Casimir inequalities for a spin-(½, 1, ½) Heisenberg strip with three sites, two triangles and two squares per cell

Each cell n ∈ ℤ has spins aₙ, bₙ and cₙ of lengths ½, 1 and ½ (ħ = 1), and

H = Σₙ [aₙ·bₙ + bₙ·cₙ + 2 (aₙ·aₙ₊₁ + cₙ·cₙ₊₁) + aₙ·bₙ₊₁ + bₙ·cₙ₊₁ + cₙ·aₙ₊₂].

Bound the ground-state energy per cell, e, in exact rationals by adding angular momenta.

Bounds and percentage ranges are rounded outwards (lower ends down, upper ends up), but a fraction's decimal after ≈ is rounded to the nearest. The gap and percentages come from the printed bounds.

Averaged over n, let x = ⟨aₙ·bₙ + bₙ·cₙ⟩/2, y = ⟨aₙ·aₙ₊₁ + cₙ·cₙ₊₁⟩/2, z = ⟨aₙ·bₙ₊₁ + bₙ·cₙ₊₁⟩/2 and u = ⟨cₙ·aₙ₊₂⟩, so that e = 2x + 4y + 2z + u. A block here is two groups of spins, with one coupling inside each and one between them. The pairs in a group of total length A add up to [A(A + 1) − Σs(s + 1)]/2, and groups of lengths A ≥ B have a scalar product in [−B(A + 1), AB]. A block's lowest level, averaged over its images under the lattice's symmetries, is a linear inequality on the means, and a linear program combines these.

Single bonds give x ≥ −1, y ≥ −3/4, z ≥ −1 and u ≥ −3/4, so e ≥ −2 − 3 − 2 − 3/4 = −31/4 = −7.75.

Blocks of three spins:
- With a₁ + a₂ of length 0 or 1, b₂·(a₁ + a₂) + 2 a₁·a₂ is at least 0 − 3/2 = −3/2 or −2 + 1/2 = −3/2, so x + 2y + z ≥ −3/2 (the last optimum had −7/2).
Then e = 2(x + 2y + z) + u ≥ −3 − 3/4 = −15/4 = −3.75. An optimal point is x = −1/2, y = −1/4, z = −1/2, u = −3/4. Such blocks of four, five or six gain nothing in x, y, z and u alone.

Bring in the uncoupled p = ⟨cₙ·aₙ₊₁⟩, which must cancel in the end:
- With c₁ + c₂ of length 0 or 1, 2 (b₁ + a₃)·(c₁ + c₂) + 5 c₁·c₂ is at least 0 − 15/4 = −15/4 or −5 + 5/4 = −15/4, so 2x + 5y + 2z + 2u + 2p ≥ −15/4.
- c₂·(b₁ + b₂ + a₄) ≥ −½×(5/2 + 1), so x + z + u ≥ −7/4.
- c₁·a₂ ≤ ½×½, so p ≤ 1/4.
Then e = (x + 2y + z) + (2/5)(2x + 5y + 2z + 2u + 2p) + (1/5)(x + z + u) − (4/5)p ≥ −3/2 − 3/2 − 7/20 − 1/5 = −71/20 = −3.55. An optimal point is x = −7/10, y = −3/20, z = −1/2, u = −11/20, p = 1/4.

All two-group blocks of up to six among nine consecutive spins (ordered a₁, b₁, c₁, a₂, …), with 16 unknowns, give e ≥ −3.2363 from 15 inequalities, a separate certificate that is not printed. The uncoupled p was picked with hindsight, by trying subsets of the means in this program's certificate.

From above, take products of blocks in which two groups at full length are coupled to their least total spin. The projection theorem gives the moments, and a bond between blocks has their product. Periods of 1, 2 and 3 cells were searched.
- Single spins, repeated every two cells: point a₁, b₁, b₂, c₂ up and c₁, a₂ down. Then x = (2×1/2 − 2×1/2)/4 = 0, y = −1/4, z = (2×1/2 − 2×1/2)/4 = 0 and u = −1/4, so e ≤ −5/4 = −1.25.
- Pairs, repeated every two cells: couple a₁ with a₂ to a singlet, so that ⟨a₁·a₂⟩ = −3/4; couple b₁ with c₁ to total spin ½, pointing up, so that ⟨b₁·c₁⟩ = −1, ⟨bᶻ₁⟩ = 2/3 and ⟨cᶻ₁⟩ = −1/6; likewise b₂ with c₂, pointing up. Then x = (2×0 − 2×1)/4 = −1/2, y = (−3/4 + 0 + 2×1/36)/4 = −25/144, z = (2×0 − 2×1/9)/4 = −1/18 and u = 0, so e ≤ −65/36 ≈ −1.8056.
- Up to four spins, repeated every cell: couple a₁ + c₁ (spin 1) with b₁ to a singlet, so that, for example, ⟨a₁·b₁⟩ = −1. Then x = −1, y = 0, z = 0 and u = 0, so e ≤ −2.

Numerically, weighted clusters of 10 spins certify e ≥ −2.754 (0.9 s for the best cluster tried), and a matrix-product state of bond dimension 32 certifies e ≤ −2.495 (2 s). The gap between the rational bounds −3.2363 (from all two-group blocks) and −2 is 1.236, about 50% of |e| ≈ 2.495. By the numerical bounds, the rational lower bound's own error is 39 to 60% of that gap.

The matrix-product state has x = −0.4017, y = −0.1795, z = −0.3859, u = −0.2027 and p = 0.0903 (uncertified). Its excess over −71/20 is the sum of each inequality's slack times its multiplier:

inequality | slack | multiplier | product
x + 2y + z ≥ −3/2 | 0.3534 | 1 | 0.3534
2x + 5y + 2z + 2u + 2p ≥ −15/4 | 1.0525 | 2/5 | 0.4210
x + z + u ≥ −7/4 | 0.7597 | 1/5 | 0.1519
p ≤ 1/4 | 0.1597 | 4/5 | 0.1278

These products, from the rounded means, add up to 1.0541.

With coupling J on the x, z and u bonds, e = 2Jx + 4y + 2Jz + Ju. Keep to coupled pairs. Other blocks then matter too:
- a₂·(a₁ + a₃) ≥ −½×(1 + 1), so y ≥ −1/2.
- a₃·(c₁ + a₂ + a₄) ≥ −½×(3/2 + 1), so 2y + u ≥ −5/4.
- a₁·(b₁ + b₂) ≥ −½×(2 + 1), so x + z ≥ −3/2.

J | optimal x, y, z, u | e ≥
0 to 2/3 | −1/2, −1/2, 0, −1/4 | −2 − (5/4)J
2/3 to 2 | −1/2, −1/4, −1/2, −3/4 | −1 − (11/4)J
2 to 8 | −7/8, 0, −5/8, −1/4 | −(13/4)J